Spin- and valley-polarized electrons in graphene's n = 1 Landau level at ν = 1/3 with Rytova–Keldysh repulsion: bounds in the thermodynamic limit

Spin- and valley-polarized electrons are restricted to graphene's n = 1 Landau level of the infinite plane, at filling ν = 1/3. In units of the magnetic length ℓ and e²/ℓ, the potential's Fourier transform is 2πf(q)/q with f = 1/(1 + 2 q), the level's form factor is F(q) exp(−q²/4) with F = 1 − (1/4) q², and a uniform background cancels the q = 0 term. Bound e, the least energy per particle of a translation-invariant state.

Bounds are rounded outwards (lower ones down, upper ones up). Gaps come from the printed numbers.

A full level has the exchange energy −X, with X = ½∫ f F² exp(−q²/2) dq ≈ 0.23616 (rounded up), and uniform Hartree–Fock has e₀ = −νX ≈ −0.0787. Fourier components b_G of the local filling add Σ b_G² U(G)/(2ν), where U is the direct minus the exchange potential. These periodic states (the crystals are triangular), averaged over translations, bound e from above. Each shows its first shells with |b_G| > 0.002, with U at the unrounded G, and r collects the other shells and the rounding.
Stripes of wave number 1.35, G ≈ 1.35, 2.70, 5.40: e₀ + (3/2)·[2·0.276²·(−0.393) + 2·0.138²·(−0.312) + 2·0.069²·(−0.174) + r] ≤ −0.190, with r ≈ −0.001.
Electron crystal, G ≈ 1.56, 2.69, 3.11: e₀ + (3/2)·[6·0.182²·(−0.395) + 6·0.055²·(−0.313) + 6·0.029²·(−0.282) + r] ≤ −0.2073, with r ≈ −0.00013.
Two-electron bubbles, G ≈ 1.10, 1.90, 2.20: e₀ + (3/2)·[6·0.172²·(−0.358) + 6·0.013²·(−0.376) + 6·0.021²·(−0.353) + r] ≤ −0.192, with r ≈ −0.011.
Three-electron bubbles, G ≈ 0.90, 1.56, 1.80: e₀ + (3/2)·[6·0.170²·(−0.275) + 6·0.006²·(−0.395) + 6·0.027²·(−0.384) + r] ≤ −0.171, with r ≈ −0.0124.

The pair projector on relative angular momentum m has the Fourier transform 4π L_m(q²) exp(−q²/2), with Laguerre's L_m. A positive-definite interaction costs at least its Hartree energy less its self-energy, which for that projector is ν − (−1)^m per particle. Pairs with even m don't occur, so their energies can be changed freely, and the others can be lowered. So add any pair energies w_m with w_m ≤ 0 for odd m and P(q) = f F² + 2q Σ w_m L_m(q²) ≥ 0 for q ≥ 0. Then e ≥ −X − (2/3) Σ_even w_m + (4/3) Σ_odd w_m.
With w₀, …, w₂ = −0.022, −0.009, 0, Σ w_m L_m(x) = −0.031 + 0.009 x, at x = q². An exact root count shows P ≥ 0, with a local minimum of 0.00013 at q ≈ 1.74. So e ≥ −0.23616 + (−2/3)·(−0.022) + (4/3)·(−0.009) ≥ −0.2335.
With w₀, …, w₄ = −0.0459, −0.0194, −0.006, 0, 0.001, Σ w_m L_m(x) = −0.0703 + 0.0274 x − 0.004 x³/3! + 0.001 x⁴/4!, at x = q². An exact root count shows P ≥ 0, with local minima of 0.00028 at q ≈ 1.59 and 0.0031 at q ≈ 3.06. So e ≥ −0.23616 + (−2/3)·(−0.0509) + (4/3)·(−0.0194) ≥ −0.2281.

The table gives the best such bound, with w_m to six places, as more m are used. It also describes the dual optimum (uncertified): the rings where P = 0, which carry all its structure factor, and its pairs per particle in each channel, which would be 2/3 without correlations.
m ≤ | e ≥ | gap | first rings, q | pairs, m = 1, 3, … | time
0 | −0.2362 | 22% | – | – | 60 ms
2 | −0.2335 | 20% | 1.73 | 0 | 0.1 s
4 | −0.2281 | 16% | 1.59, 3.08 | 0, 6×10⁻⁶ | 0.3 s
6 | −0.2281 | 16% | 1.59, 3.08 | 0, 6×10⁻⁶, 3.20 | 0.1 s
8 | −0.2281 | 16% | 1.59, 3.08 | 0, 1×10⁻⁵, 3.20, 0.46 | 0.1 s
12 | −0.2275 | 16% | 1.57, 2.63, 3.21 | 0, 0.14, 2.68, 0.23 | 0.2 s
20 | −0.2273 | 16% | 1.55, 2.25, 2.87 | 0, 0.19, 2.47, 0.45 | 0.3 s
32 | −0.2272 | 15% | 1.55, 2.14, 2.58 | 0, 0.20, 2.42, 0.51 | 0.6 s
So −0.2272 ≤ e ≤ −0.2073, with the lower bound from the row m ≤ 32, whose own certificate isn't printed. Gaps are shares of e₀ − (−0.2073) = 0.1286, and include the trial state's error.

Other fillings, with m ≤ 20:
ν | e ≥ | e ≤ | best state tried
1/6 | −0.1970 | −0.1884 | electron crystal
1/4 | −0.2165 | −0.2018 | electron crystal
2/5 | −0.2318 | −0.2092 | electron crystal
1/2 | −0.2354 | −0.2108 | electron crystal